A strict-correlation bound on the ground state of six electrons hopping on 8 sites of a face-centred cubic lattice

A finite lattice model has six spin-½ electrons, at most two per site. With coordinates in units of 1/√2, the sites are A (2,0,0), B (2,2,0), C (1,0,1), D (2,1,1), E (1,2,1), F (0,0,2), G (1,1,2), H (0,1,3). The Coulomb pair energy 60/r is rounded to w = 60, 42, 35, 30, 24, 23 at squared distances r² = 1, 2, 3, 4, 6, 7. A pair on one site has w = 120. An attraction −w to each of B and C (−120 on the site itself) gives the rounded site energies v = A −102, B −155, C −155, D −120, E −102, F −84, G −95, H −58. With n_i counting the particles on site i, the Hamiltonian is Ĥ = T + Σ v_i n_i + W, where W is the total repulsion and T hops with amplitude −t = −3 along the bonds AC, AD, BD, BE, CD, CF, CG, DE, DG, EG, FG, FH, GH. E₀ is its lowest eigenvalue.

Bounds are rounded outwards (lower ones down, upper ones up). Gaps come from the printed numbers.

The pair energies are
    A   B   C   D   E   F   G   H
A 120  42  60  60  35  30  35  23
B     120  35  60  60  24  35  23
C         120  60  42  60  60  35
D             120  60  35  60  30
E                 120  35  60  35
F                     120  60  60
G                         120  60
H                             120

Upper bounds. Without hopping, the best configuration (list of occupied sites) is ABBCFH, with repulsion 636 and site energy −709, so E₀ ≤ −73. A trial vector from diagonalizing 3136 states of least |S_z| gives E₀ ≤ −78.75, with ⟨n⟩ = A 0.98, B 1.92, C 1.05, D 0.03, E 0.06, F 0.89, G 0.08, H 0.98 (rounding makes them total 5.99). Gaps are relative to the 5.75 that hopping gains.

Lower bounds. For any potential u, Ĥ = (T + Σ (v_i + u_i) n_i) + (W − Σ u_i n_i). The first part describes free fermions, and is at least the sum of its lowest filled levels, which are rounded down here. The second is classical, and is at least its minimum over the 784 configurations.
1. Take u = 0. The filled levels sum to −2·155.96 − 2·155.27 − 2·120.66 = −863.78. The classical minimum is 599, at ABCEFH. So E₀ ≥ −264.78 (gap 3235%).
2. Take u = −v, which leaves bare hopping. The filled levels sum to −2·10.83 − 2·4.86 − 2·2.88 = −37.14. The classical minimum is 636 − 709 = −73, at ABBCFH. So E₀ ≥ −110.14 (gap 546%).
3. Take the mean field of the trial occupations, Σ_{j≠i} w_ij ⟨n_j⟩ + 60⟨n_i⟩, rounded and shifted: u = (35, 22, 63, 85, 46, 36, 64, 0). The filled levels sum to −2·133.22 − 2·92.94 − 2·66.88 = −586.08. The classical minimum is 612 − 224 = 388, at ABDEFH. So E₀ ≥ −198.08 (gap 2075%).
4. Maximize over u, which is Kohn–Sham theory with the strictly correlated functional, and round: u = (44, 87, 97, 88, 50, 27, 54, 0). The filled levels sum to −2·68.95 − 2·63.93 − 2·60.14 = −386.04. The classical minimum is 636 − 342 = 294, at ABBCFH (tied with ABBCGH, ABCDEH, ABCDFH and ABCEFH). So E₀ ≥ −92.04 (gap 231%).

Before u is rounded, mixtures of the free ground states and of the classical minima share one density, A 1.00, B 1.91, C 1.00, D 0.06, E 0.08, F 0.83, G 0.12, H 1.00 (uncertified). The determinant of the filled levels is itself a trial state, with energy at most −31.6, which is worse than not hopping at all. The gap of 13.29 has two sources: the trial vector lies 10.55 above step 4's sum of levels and 2.74 above its classical minimum. Eight of the vector's likeliest configurations are
configuration | repulsion W | Σu | W − Σu above its minimum | probability
ABBCFH | 636 | 342 | 0 | 0.765
ABCEFH | 599 | 305 | 0 | 0.053
ABBCGH | 663 | 369 | 0 | 0.050
ABBCCH | 723 | 412 | 17 | 0.046
ABBCFG | 697 | 396 | 7 | 0.016
ABCDFH | 637 | 343 | 0 | 0.014
BBCCFH | 724 | 395 | 35 | 0.010
BBCDFH | 684 | 386 | 4 | 0.0098

Changing the hopping, with u optimized anew and each gap relative to that hopping's gain:
t | E₀ ≥, with u = 0 | E₀ ≥, best u | E₀ ≤ | gap
1 | −261.5 | −78.14 | −73.60 | 757%
3 | −264.8 | −92.04 | −78.75 | 231%
10 | −293.4 | −160.91 | −126.20 | 65%
30 | −465.8 | −389.43 | −333.62 | 21%
100 | −1306.8 | −1240.82 | −1167.62 | 6.7%